Relaxation rate of a birth–death process with saturable gain

A count n = 0, 1, 2, … rises by one at rate b(n) = 6(n + 1)/(n + 7) (saturable gain) and falls by one at rate d(n) = n + 0.5n/(n + 5) (decay + Michaelis–Menten removal). Bound the generator's gap Δ, with no cut-off on n.

Bounds are rounded outwards (lower ones down, upper ones up), and the constant B in Hardy's inequality is rounded up. Percentages come from the printed bounds.

For any observable f, the differences f(n+1) − f(n) decay under a tridiagonal matrix whose row n is −d(n), a(n) = b(n) + d(n+1), −b(n+1). Constants drop out, so its lowest level is Δ. A positive trial vector with successive ratios v(n) gives Chen's Barta-type bound Δ ≥ inf κ(n), κ = a(n) − d(n)/v(n−1) − b(n+1)v(n).
With v = 1, κ = (2n⁴ + 52n³ + 435n² + 1415n + 1480)/[2(n + 7)(n + 5)(n + 6)(n + 8)], and runs 37/84, 47/84, 0.645, 0.707, 0.755, 0.792, …. Its least value is at n = 0, so Δ ≥ 37/84.

From π(n+1)/π(n) = b(n)/d(n+1), the equilibrium π runs 0.325, 0.257, 0.180, 0.113, 0.064, 0.033, 0.016, 0.0071, 0.0029, …, with median 1. Hardy's inequality gives Δ ≥ 1/(4B), where B is the largest product of a tail's probability and the resistance Σ1/(πb) between it and the median. From the unrounded π, the largest on each side are 1/b(0) = 7/6 for n = 0 and 0.238 × 5.37 for n ≥ 3. So Δ ≥ 1/(4 × 1.28) ≥ 0.195.

To force κ ≥ x, take p(n) = b(n+1)v(n) from the pivots p(n) = a(n) − x − b(n)d(n)/p(n−1):
n | b | d | a | p at x = 0.61, rounded down | at 0.62, up
0 | 6/7 | 0 | 163/84 | 1.33 | 1.321
1 | 1.5 | 13/12 | 51/14 | 1.811 | 1.793
2 | 2 | 15/7 | 5.1875 | 2.211 | 2.178
3 | 2.4 | 3.1875 | 298/45 | 2.552 | 2.49
4 | 30/11 | 38/9 | 351/44 | 2.855 | 2.733
5 | 3 | 5.25 | 102/11 | 3.146 | 2.89
6 | 42/13 | 69/11 | 3283/312 | 3.47 | 2.891
7 | 24/7 | 175/24 | 1068/91 | – | 2.469
8 | 3.6 | 108/13 | 1809/140 | – | 0.1882
9 | 3.75 | 261/28 | 169/12 | – | −172.2
As p(6) ≥ b(7), continue with v = 1. Then κ(7 + j) − 0.61 ≥ (39j⁴ + 2106j³ + 39199j² + 298436j + 768540)/[100(j + 12)(j + 14)(j + 15)(j + 13)] ≥ 0, so Δ ≥ 0.61. The pivot −172.2 shows that a finite block has a level at or below 0.62, so Δ ≤ 0.62.

The same two tests, with x optimized:
pivots kept | tail v | Δ ≥ | Δ ≤ | width over the best upper bound | seconds
2 | 1 | 0.508 | 1.26 | 122% | 0.3
5 | 1 | 0.597 | 0.721 | 20% | 0.3
7 | 1 | 0.6109 | 0.642 | 5.1% | 0.3
9 | 1 | 0.61366 | 0.6198 | 1.0% | 0.3
11 | 1 | 0.614067 | 0.61497 | 0.15% | 0.3
14 | 1 | 0.614118 | 0.614151 | 0.0054% | 0.3
16 | 1 | 0.614119 | 0.614123 | <0.001% | 0.3

So 0.614119 ≤ Δ ≤ 0.614123, a width of under 0.001% of the upper bound. Hardy reaches 32% of that bound, and v = 1 reaches 72%. The test function n has ⟨b⟩/Var n ≈ 1.66/2.67, about 1.01 times that bound (uncertified).